Borromean windows of AAAAB and its parts, in two-Yukawa wells

Particles move in the three-dimensional continuum at zero total momentum, with H = Σkᵢpᵢ² + gΣxᵢⱼ v(rᵢⱼ), p = −i∇ and v(r) = 2 exp(−3r)/r − exp(−r)/r. Here k = ħ²/2m is 1 for A and 1 for B, and x is 0.8 for AA and 1 for AB. Like particles are bosons. For AAA, AAB, AAAA, AAAB and AAAAB, numbered as written, bound the critical g above which H has negative spectrum. Which can be bound while none of their parts is?

Bounds are rounded outwards (lower ones down, upper ones up), which can only narrow a proved window. The table's ratios come from the printed bounds, and are also rounded outwards.

Counting nodes at zero energy shows that p² + gv first binds at g₀ ∈ [2.9453, 2.9454]. So a pair binds at g₀(kᵢ + kⱼ)/x, which is in [7.363, 7.364] for AA and [5.890, 5.891] for AB.
If the kinetic energy T is at least Σaᵢⱼpᵢⱼ², with each pᵢⱼ conjugate to rᵢⱼ, then H ≥ 0 for g ≤ g₀ min(a/x). The naive shares (kᵢ + kⱼ)/(number of bodies − 1) drop each pair's overall motion, and Hall and Post's (kᵢ + kⱼ)(mᵢ + mⱼ)/Σm do not. Better still, take a simplex with squared edges Dᵢⱼ, put (Dⱼₗ − Dᵢₗ)/2Dᵢⱼ of each spectator's pₗ into pᵢⱼ, match T whenever pᵢ = −pⱼ and the rest vanish, and tune D until a is nearly proportional to x. Shares and their equations are exact rationals, used unrounded, and decimals of a/x are rounded down. In the other direction, a trial state has negative energy above g = ⟨T⟩/⟨−Σxv⟩.

AAA. For AA, the naive a/x = 5/4 gives 3.681, and Hall and Post's 5/3 gives 4.908.

AAB. For AA and AB, the naive a/x = (5/4, 1) gives 2.945, and Hall and Post's (5/3, 4/3) gives 3.927. Edges D₁₂ = 23 and D₁₃ = 21 give p₁₂ = (p₁ − p₂)/2 and p₁₃ = (p₁ − p₃)/2 − (1/21)p₂. Matching needs
a₁₂ + 0.5998 a₁₃ ≈ 2
(1/4) a₁₂ + 1.2046 a₁₃ ≈ 2
so T ≈ 1.147 p₁₂² + 1.422 (p₁₃² + p₂₃²). Now a/x ≥ (1.433, 1.422), and nothing binds up to 4.188.

AAAA. For AA, the naive a/x = 5/6 gives 2.454, and Hall and Post's 5/4 gives 3.681.

AAAB. For AA and AB, the naive a/x = (5/6, 2/3) gives 1.963, and Hall and Post's (5/4, 1) gives 2.945. Edges D₁₂ = 11 and D₁₄ = 10 give p₁₂ = (p₁ − p₂)/2 and p₁₄ = (p₁ − p₄)/2 − (1/20)(p₂ + p₃). Matching needs
(3/2) a₁₂ + (121/200) a₁₄ = 2
(1/2) a₁₂ + (281/200) a₁₄ = 2
so T = (320/361) (p₁₂² + p₁₃² + p₂₃²) + (400/361) (p₁₄² + p₂₄² + p₃₄²). Now a/x ≥ (1.108, 1.108), and nothing binds up to 3.263.

AAAAB. For AA and AB, the naive a/x = (5/8, 1/2) gives 1.472, and Hall and Post's (1, 4/5) gives 2.356. Edges D₁₂ = 11 and D₁₅ = 10 give p₁₂ = (p₁ − p₂)/2 and p₁₅ = (p₁ − p₅)/2 − (1/20)(p₂ + p₃ + p₄). Matching needs
2 a₁₂ + 0.605 a₁₅ = 2
(3/4) a₁₂ + 1.6075 a₁₅ = 2
so T ≈ 0.7261 (p₁₂² + p₁₃² + p₁₄² + p₂₃² + p₂₄² + p₃₄²) + 0.9054 (p₁₅² + p₂₅² + p₃₅² + p₄₅²). Now a/x ≥ (0.9076, 0.9053), and nothing binds up to 2.666.

Sums of correlated Gaussians (their number and time in brackets) give upper bounds. The last column is the critical g relative to the g at which one of the cluster's pairs first binds, so it is at most 1.
cluster | critical g ≥ | ≤, small basis | ≤, large basis | ratio
AAA | 4.908 | 5.899 (8, 0.4 s) | 5.881 (32, 6.2 s) | [0.666, 0.799]
AAB | 4.188 | 5.069 (8, 0.2 s) | 5.015 (32, 1.9 s) | [0.710, 0.852]
AAAA | 3.681 | 4.715 (6, 1.4 s) | 4.697 (28, 35 s) | [0.499, 0.638]
AAAB | 3.263 | 4.208 (6, 0.5 s) | 4.158 (28, 8.1 s) | [0.553, 0.706]
AAAAB | 2.666 | 3.543 (6, 3.0 s) | 3.513 (28, 65 s) | [0.452, 0.597]
AAA is bound with no bound part for 5.881 < g ≤ 7.363. AAB is bound with no bound part for 5.015 < g ≤ 5.890. AAAA is bound with no bound part for 4.697 < g ≤ 4.908. AAAB is bound with no bound part for 4.158 < g ≤ 4.188. AAAAB has negative spectrum before any pair does, but AAAB is only excluded up to 3.263, so which of them binds first is undecided.